Ground state of 3 logarithmic charges on the half-line x > −2 beside 2 fixed charges

3 classical unit charges move on the half-line x > −2, with the pair energy −ln|x − x′|. Each also has the energy U(x) = (1/2)x − 5 ln|x + 2| − (3/2) ln|x|, from a uniform field, a charge 5 fixed at −2 and a charge 3/2 fixed at 0. Find the lowest energy E₀, and how many charges lie on each side of 0.

Bounds, including the cost of any other n, are rounded outwards (lower ones down, upper ones up). Gaps come from the printed bounds.

With the order fixed, and the number n of charges left of 0, every term is convex, so the energy lies above its tangent plane and a stationary point is that sector's minimum. Following Stieltjes, let y = Π(x − x_i). The force on x_i from the other mobile charges is y″/(2y′), and must equal U′ = 1/2 − 5/(x + 2) − (3/2)/x. So (x² + 2x)y″ + (−x² + 11x + 6)y′ vanishes at all 3 zeros of y, and is a multiple of y. The leading power fixes the factor as −3x + λ, with λ still free.

Moving −3xy to the left leaves a tridiagonal eigenvalue problem for λ:
1 ↦ 3x
x ↦ 2x² + 11x + 6
x² ↦ x³ + 24x² + 16x
x³ ↦ 39x³ + 30x²
The leading minors of λ minus this matrix, by the three-term recursion, are
λ
λ² − 11λ − 18
λ³ − 35λ² + 214λ + 432
λ⁴ − 74λ³ + 1549λ² − 7584λ − 16308

The last has 4 real roots. Each gives a y with a different n, as isolating its zeros in interval arithmetic shows, so every sector is covered. Σx and E use the unrounded zeros.
λ | Σx | zeros | n | E, at least
−1.592 | 40.592 | 7.2, 12.854, 20.538 | 0 | −37.554518
10.241 | 28.759 | −0.539, 10.655, 18.643 | 1 | −29.8008
24.454 | 14.546 | −0.843, −0.339, 15.728 | 2 | −17.5226
40.897 | −1.897 | −1.059, −0.601, −0.238 | 3 | −0.3336
Each sector attains its E, so −37.554518 ≤ E₀ ≤ −37.554517, with n = 0. Any other n costs at least 7.7 more. For n = 0, y ≈ x³ − 40.59x² + 504.4x − 1901.

Cluster bounds, for comparison. Averaging over all subsets of m charges, E is 6/(m(m − 1)) times the mean energy of a subset in the weaker field tU, with t = (m − 1)/2. The same equation gives a subset's minimum. The last column is the gap per pair, relative to the unit coupling.
m | t | best positions | minimum | factor | lower bound | gap
2 | 1/2 | 8.063, 18.997 | −12.78366 | 3 | −38.351 | 27%